Local energies of the spin-(3/2, ½) Heisenberg bond-alternating chain with single-ion anisotropy

Each cell n ∈ ℤ has spins aₙ and bₙ of lengths 3/2 and ½ (ħ = 1), and

H = Σₙ [aₙ·bₙ + 2 bₙ·aₙ₊₁ − 0.25 (aᶻₙ)²].

Bound the ground-state energy per cell, e, by Barta's inequality with Jastrow functions.

Bounds are rounded outwards (lower ones down, upper ones and ⟨H⟩ up), but values after ≈ are rounded to the nearest. Gaps come from the printed bounds.

Turning every aₙ by π about z leaves no positive off-diagonal element. The ground state is then nonnegative, so for any ψ > 0, e is an average of the local energy Hψ/ψ per cell over configurations, and at least its minimum. For spins of length s and z component m, put ψ = φ Π √binomial(2s, s + m). A step from m to m ± 1 then contributes s ∓ m in place of a square root. A pattern lists the sites in the order a₁, b₁, a₂, … and repeats. Single and double arrows are m = ±½ and ±3/2.

For φ = 1 the local energy is 1.6875 on ⇑↑, −7.3125 on ⇑↓, −0.8125 on ↑↑, −3.8125 on ↑↓, −4.3125 on ⇑↑⇓↓ and −5.5625 on ⇑↓↑↓, and a search of all patterns finds nothing lower than −7.3125.

For φ = Πₙ u^((aᶻₙ)²), lowering aᶻₙ and raising bᶻₙ multiplies φ by u^(−2aᶻₙ + 1); lowering bᶻₙ and raising aᶻₙ₊₁, by u^(2aᶻₙ₊₁ + 1) (with the values before the move).

pattern | local energy | at u = 7/4
⇑↑ | 1.6875 | 1.6875
⇑↓ | −2.8125 − 4.5u⁻² | −4.2819
↑↑ | 0.6875 − 1.5u² | −3.9063
↑↓ | −3.8125 | −3.8125
⇑↓↑↓ | −3.3125 − 2.25u⁻² | −4.0472
⇑↓↓↓ | −1.0625 − 2.25u⁻² − 0.75u² | −4.0941

Each piece of the local energy depends on at most two consecutive spins, so a configuration is a path through overlapping words, and the lowest is a cycle. The table shows a few, including the lowest from a search of them all, the pattern ⇑↓, so e ≥ −3357/784 ≈ −4.2819.

For φ = Πₙ u^((aᶻₙ)²) v^(2 aᶻₙbᶻₙ) w^(2 bᶻₙaᶻₙ₊₁), lowering aᶻₙ and raising bᶻₙ multiplies φ by u^(−2aᶻₙ + 1) v^(2aᶻₙ − 1) w^(−2bᶻₙ₋₁ + 2aᶻₙ₊₁); lowering bᶻₙ and raising aᶻₙ₊₁, by u^(2aᶻₙ₊₁ + 1) v^(−2aᶻₙ + 2bᶻₙ₊₁) w^(−2aᶻₙ₊₁ − 1).

pattern | local energy | at u = 12/11, v = 6/7, w = 14/19
⇑↑ | 1.6875 | 1.6875
⇑↓ | −2.8125 − 1.5u⁻²v²w⁴ − 3u⁻²v⁴w² | −3.8242
↑↑ | 0.6875 − 0.5u²v⁻² − u²w⁻² | −2.3144
↑↓ | −0.8125 − w² − 2v² | −2.8248
⇑↑⇓↓ | −1.3125 − 3u⁻²v⁻⁴w² | −3.8481
↑↑↓↓ | −0.3125 − 2v⁻² − 0.5u²v⁻² | −3.8446
↑↓↓↑ | 0.1875 − w⁻² − u²w⁻² | −3.8463

With words of four spins, the search finds no cycle below the pattern ⇑↑⇓↓, so e ≥ −3.8481.

A matrix-product state of bond dimension 32 gives e ≤ −3.5434. Each row below optimizes one factor for every product of z components of its type and of even degree. Distances count places in the order above. The factors printed above were simplified, so a row of the same type can do better. A gap is the distance to −3.5434 as a fraction of that bound's depth below the infinite-temperature energy of −0.3125.

products | factors | e ≥ | gap | some lowest patterns | ⟨H⟩ in ψ | time
one site | 1 | −4.195 | 20% | ⇑↓, ↓↓, ⇓↑ | −1.860 | 0.01 s
pairs, distance ≤ 1 | 3 | −3.834 | 9.0% | ⇑↓, ⇓↑, ⇑↑⇓↓ | −3.218 | 0.01 s
pairs, distance ≤ 2 | 5 | −3.652 | 3.4% | ⇑↓, ⇓↑, ⇑↑↓↓ | −3.249 | 0.02 s
pairs, distance ≤ 3 | 7 | −3.650 | 3.3% | ⇑↓, ⇓↑, ↑↓↓↑ | −3.263 | 0.07 s
pairs, distance ≤ 4 | 9 | −3.633 | 2.8% | ⇑↓, ⇓↑, ⇑↓⇑↓↑↑↑↓ | not computed | 0.7 s
degree ≤ 4, distance ≤ 2 | 13 | −3.574 | 0.95% | ⇑↓, ↓↓, ⇓↑ | −3.262 | 0.2 s
degree ≤ 4, distance ≤ 3 | 25 | −3.556 | 0.39% | ⇑↓, ⇓↑, ⇑↑⇓↑ | −3.317 | 2 s

So local energies and that state give −3.556 ≤ e ≤ −3.5434. The lower bound comes from the optimized factors of the row “degree ≤ 4, distance ≤ 3”, by a separate certificate that is not printed. For comparison, locally translation-invariant density matrices on six spins give e ≥ −3.5462 (0.4 s), a gap of 0.0028, which is 4.5 times narrower than the 0.0126 of local energies. Altogether, with those density matrices, −3.5462 ≤ e ≤ −3.5434.